Spectral gap of a quantum graph with ten vertices and 18 wires

The wires are AB of length 1; AC, BF, CD, DF, EJ, GH of length 2; AG, BC, BH, BJ, DE, DI, EI, FG, FI, GJ, HI of length 3. The Hamiltonian is −d²/dx², with ψ continuous and outgoing slopes that add up to zero at each vertex, so λ₁ = 0. Bound the gap λ₂. Does an extra wire raise it or lower it?

Bounds are rounded outwards (lower ones down, upper ones up). Percentages and ratios come from the printed bounds.

No single cut disconnects the graph, so rearrangement compares it with a ring of the same length 46: λ₂ ≥ π²/529 ≥ 0.0186.

From above, take ψ linear on each wire, with A = −10, B = −8, C = −6, D = 7, E = 12, F = 1, G = −8, H = −4, I = 12, J = 0.

wire | ℓ | ∫ψ′² | ∫ψ | ∫ψ²
AB | 1 | 4 | −9 | 244/3
AC | 2 | 8 | −16 | 392/3
AG | 3 | 4/3 | −27 | 244
BC | 3 | 4/3 | −21 | 148
BF | 2 | 81/2 | −7 | 38
BH | 3 | 16/3 | −18 | 112
BJ | 3 | 64/3 | −12 | 64
CD | 2 | 169/2 | 1 | 86/3
DE | 3 | 25/3 | 57/2 | 277
DF | 2 | 18 | 8 | 38
DI | 3 | 25/3 | 57/2 | 277
EI | 3 | 0 | 36 | 432
EJ | 2 | 72 | 12 | 96
FG | 3 | 27 | −21/2 | 57
FI | 3 | 121/3 | 39/2 | 157
GH | 2 | 8 | −12 | 224/3
GJ | 3 | 64/3 | −12 | 64
HI | 3 | 256/3 | 12 | 112
all | 46 | 455 | 1 | 7294/3

With its mean removed, λ₂ ≤ 455/(7294/3 − 1²/46) = 62790/335521 ≤ 0.1872.

On all such functions, ∫ψ′² − 0.18∫ψ² has the diagonal (1.473, 1.78, 0.9133, 1.067, 0.6867, 1.067, 0.84, 0.6867, 0.6133, 0.6867) and the off-diagonals −1.03 for ℓ = 1, −0.56 for ℓ = 2 and −0.4233 for ℓ = 3. Of its pivots 1.47, 1.06, 0.074, −3.17, 0.743, 2.51, 1.04, 0.558, 0.118, 0.467, one is negative, so these functions' gap exceeds 0.18. The rest of a general ψ vanishes at the vertices, adds its energy without a cross term, and costs at least π²/9. By Cauchy–Schwarz, 1/λ₂ ≤ 1/0.18 + 9/π², so λ₂ ≥ 0.1546. Dividing the wires into equal elements, the same two arguments give:

length | nodes | lower | upper | width/upper | time
1 | 38 | 0.1666 | 0.1695 | 1.7% | 2 ms
1/2 | 84 | 0.16702 | 0.16774 | 0.43% | 4 ms
1/4 | 176 | 0.16711 | 0.16730 | 0.11% | 20 ms
1/8 | 360 | 0.167140 | 0.167185 | 0.027% | 90 ms

On a wire of length ℓ, a solution of energy k² is fixed by its end values, which allows an exact count. The number of levels below k² is Σ⌊kℓ/π⌋ plus the number of negative Gaussian pivots of the vertex matrix with diagonal Σ cot kℓ and off-diagonals −1/sin kℓ.

Here every kℓ is below π, so only the pivots count.

k | pivots, A to J | count
0.40883 | 3.60, 2.57, 0.124, −12.6, 1.74, 5.82, 2.48, 1.31, 0.0031, 0.130 | 1
0.40884 | 3.60, 2.57, 0.123, −12.6, 1.74, 5.82, 2.48, 1.31, 0.0026, −0.037 | 2

The count alone gives 0.1671419 ≤ λ₂ ≤ 0.1671502, and its lower bound is 9.0 times the first one.

An extra wire adds both a connection and some length. The same count is repeated for four of the 45 pairs of vertices, starting where the trial ψ differs most.

added | ℓ | trial ψ at its vertices | new λ₂ ≥ | new λ₂ ≤ | change of midpoint
AE | 1 | −10, 12 | 0.19903 | 0.19904 | +19%
AE | 3 | −10, 12 | 0.19060 | 0.19062 | +14%
AE | 8 | −10, 12 | 0.12315 | 0.12316 | −26%
DG | 1 | 7, −8 | 0.18226 | 0.18228 | +9.0%
DG | 3 | 7, −8 | 0.17777 | 0.17778 | +6.4%
DG | 8 | 7, −8 | 0.13630 | 0.13631 | −18%
GJ | 1 | −8, 0 | 0.16975 | 0.16976 | +1.6%
GJ | 3 | −8, 0 | 0.16218 | 0.16219 | −3.0%
GJ | 8 | −8, 0 | 0.10410 | 0.10411 | −38%
HJ | 1 | −4, 0 | 0.16747 | 0.16748 | +0.20%
HJ | 3 | −4, 0 | 0.16565 | 0.16566 | −0.89%
HJ | 8 | −4, 0 | 0.10988 | 0.10989 | −34%

Among these, the largest rise is 19%, for AE of length 1, and the largest fall is 38%, for GJ of length 8.